Gap of a valence-bond solid of spins 2, 3/2 and 5/2

An infinite chain repeats the sites A, B, C, of spins 2, 3/2, 5/2. H = Σhᵢ has 3P(7/2) on AB, 4P(3) + 4P(4) on BC and P(5/2) + P(7/2) + P(9/2) on CA, where P(J) projects two neighbours on total spin J. Bound the bulk gap Δ.

All bounds are rounded outwards (lower ones down, upper ones up). The percentage width comes from the printed bounds, as does the percentage after “at least”, which is rounded down.

The ground state Ω has n = 1, 2, 3 spin-½ singlets on AB, BC, CA, which caps J at 5/2, 2, 3/2, and is unique by the AKLT argument. With x = Sᵢ·Sᵢ₊₁:
AB: J = 1/2, 3/2, 5/2, 7/2 has x = −9/2, −3, −1/2, 3, so h = (2x + 9)(x + 3)(2x + 1)/210
BC: J = 1, 2, 3, 4 has x = −21/4, −13/4, −1/4, 15/4, so h = −(4x + 21)(4x + 13)(x − 5)/315
CA: J = 1/2, 3/2, 5/2, 7/2, 9/2 has x = −7, −11/2, −3, 1/2, 5, so h = (x + 7)(2x + 11)(6x² − 41x + 75)/5040

Upper bounds. The single mode ΣuᵢSᵢᶻΩ is orthogonal to Ω. Sᵢᶻ raises a bond's total spin J by at most 1, so the bond costs K|uᵢ − uᵢ₊₁|², with K the product of the top J's probability, the mean squared matrix element and the first penalty. Correlations are ⟨SᵢᶻSⱼᶻ⟩ = (Sᵢ+1)(Sⱼ+1)/3 times −n/(n+2) for each bond between.
bond | J: probability | squared element | K | −n/(n+2)
AB | 1/2: 1/4, 3/2: 2/5, 5/2: 7/20 | 5/2 → 7/2: 8/21 | 2/5 | −1/3
BC | 1: 9/16, 2: 7/16 | 2 → 3: 32/45 | 56/45 | −1/2
CA | 1/2: 8/15, 3/2: 7/15 | 3/2 → 5/2: 6/5 | 14/25 | −3/5
For uᵢ = (−1)ⁱ a cell has energy 1984/225 and squared norm 200/9, so Δ ≤ 248/625. Multiplying uᵢ by 5, −1, 3 on A, B, C changes these to 10624/225 and 4348/27, so Δ ≤ 0.294. Optimizing a plane wave that alters Ω's matrix-product tensors on 1, 2, 3 sites (17, 72, 372 parameters, 0.6 s) gives Δ ≤ 0.294, 0.262, 0.257 at a phase per cell of π. On 2 sites, waves with Sᶻ = 0, 1, 2 give 0.262, 0.262, 0.759.

On three sites the penalized spins of the two bonds overlap by 6j symbols. The lowest sectors of h₁ + h₂ with several states in which both bonds can be penalized:
sites | total spin | bond spins | overlaps | least nonzero level
ABC | 1 | 7/2 × 3 | [[1/√105]] | 35E² − 245E + 416 = 0, E = 2.896
ABC | 2 | 7/2 × 3,4 | [[3√42/70,√10/70]] | (E − 4)(1225E² − 8575E + 13536) = 0, E = 2.404
ABC | 3 | 7/2 × 3,4 | [[3√35/35,1/7]] | (E − 4)(245E² − 1715E + 2124) = 0, E = 1.608
ABC | 4 | 7/2 × 3,4 | [[√231/21,√5/7]] | 5/7
BCA | 1 | 3 × 5/2 | [[√3/5]] | 25E² − 125E + 88 = 0, E = (25 − √273)/10
BCA | 2 | 3,4 × 5/2,7/2 | [[13√14/70,3√42/70], [3√30/70,√10/70]] | 875E⁴ − 8750E³ + 26715E² − 24200E + 5376 = 0, E = 0.3295
BCA | 3 | 3,4 × 5/2,7/2,9/2 | [[11√42/140,13√105/210,√210/84], [3√30/28,5√3/42,√6/84]] | (E − 1)(E − 5)(1225E² − 6125E + 4512) = 0, E = 0.8979
BCA | 4 | 3,4 × 5/2,7/2,9/2 | [[−√210/28,19√21/126,√330/36], [5√22/28,√55/14,1/√56]] | 1
CAB | 1 | 5/2 × 7/2 | [[1/√35]] | 35E² − 140E + 102 = 0, E = (70 − √1330)/35
CAB | 2 | 5/2,7/2 × 7/2 | [[9√3/35], [4/35]] | (E − 1)(175E² − 700E + 414) = 0, E = (70 − √2002)/35
CAB | 3 | 5/2,7/2,9/2 × 7/2 | [[9√30/70], [4√3/21], [√6/42]] | (E − 1)²(245E² − 980E + 288) = 0, E = (70 − 2√865)/35
CAB | 4 | 5/2,7/2,9/2 × 7/2 | [[√110/14], [4√11/21], [√70/42]] | 1
CAB | 5 | 7/2,9/2 × 7/2 | [[4√21/21], [√105/21]] | 1
Over all sectors, listed or not, the nonzero levels are at least 5/7 on ABC; 0.3294 on BCA; 0.3193 on CAB. As H² ≥ Σ(hᵢ + hᵢ₊₁)² − Σhᵢ², and h² is at most its largest weight times h, H² ≥ γH holds with γ, set by BC, equal to 5/7 + 0.3294 − 4, which is not positive.

Lower bounds. Let εₘ be the least nonzero level of m consecutive terms with open ends. Terms more than 1 apart commute, so their products are ≥ 0, and ‖h‖ ≤ 4. Squaring the block and adding its translates, as Knabe did, then gives Δ ≥ (mεₘ − 4)/(m − 1), which no length below makes positive. More flexibly, a semidefinite program makes Σᵢⱼhᵢhⱼ/(m − |i − j|) − γΣhᵢ/m + Y⊗1 − 1⊗Y ≥ 0 on the block, where Y acts on the excited states of m − 1 terms, within each total spin. Over all translates Y cancels and only distant products are missing, so H² ≥ γH and Δ ≥ γ.
m | largest matrix | εₘ ≥ | its total spin and sites | unknowns in Y | γ | seconds
2 | 4 | 0.3193 | 3, CAB | 6 | fails (≈ −1.2) | 0.04
3 | 17 | 0.2682 | 3/2, BCAB | 87 | 0.0426 | 0.3
4 | 72 | 0.2878 | 7/2, ABCAB | 1456 | 0.229 | 2
5 | 262 | 0.2839 | 3, CABCAB | – | not run | 0.6

What mattered at m = 4. Each version of that inequality is limited by a worst block state (uncertified), whose products at distance 0, 1, … add up to about the best γ, in units of its energy. With Y = 0 it has 16, 22, 54, 8% of its energy on successive terms, whereas Y forces equal shares, on average over where the block starts.
version | % of its energy in the leading parts of h | products by distance | γ
Y = 0 | CA(5/2): 51, AB(7/2): 24, BC(3): 20, CA(7/2): 3, the rest: 2 | 2.141, −2.569, 0.293, 0.003 | none
no products beyond distance 1 | CA(5/2): 47, AB(7/2): 27, BC(3): 21, CA(7/2): 3, the rest: 2 | 2.214, −2.385 | none
full | CA(5/2): 66, AB(7/2): 17, BC(3): 14, CA(7/2): 2, the rest: 1 | 1.792, −1.757, 0.187, 0.008 | 0.229

So 0.229 ≤ Δ ≤ 0.257, a width of 11% of the upper bound. The bound from the best explicit u above is too high by at least 14%.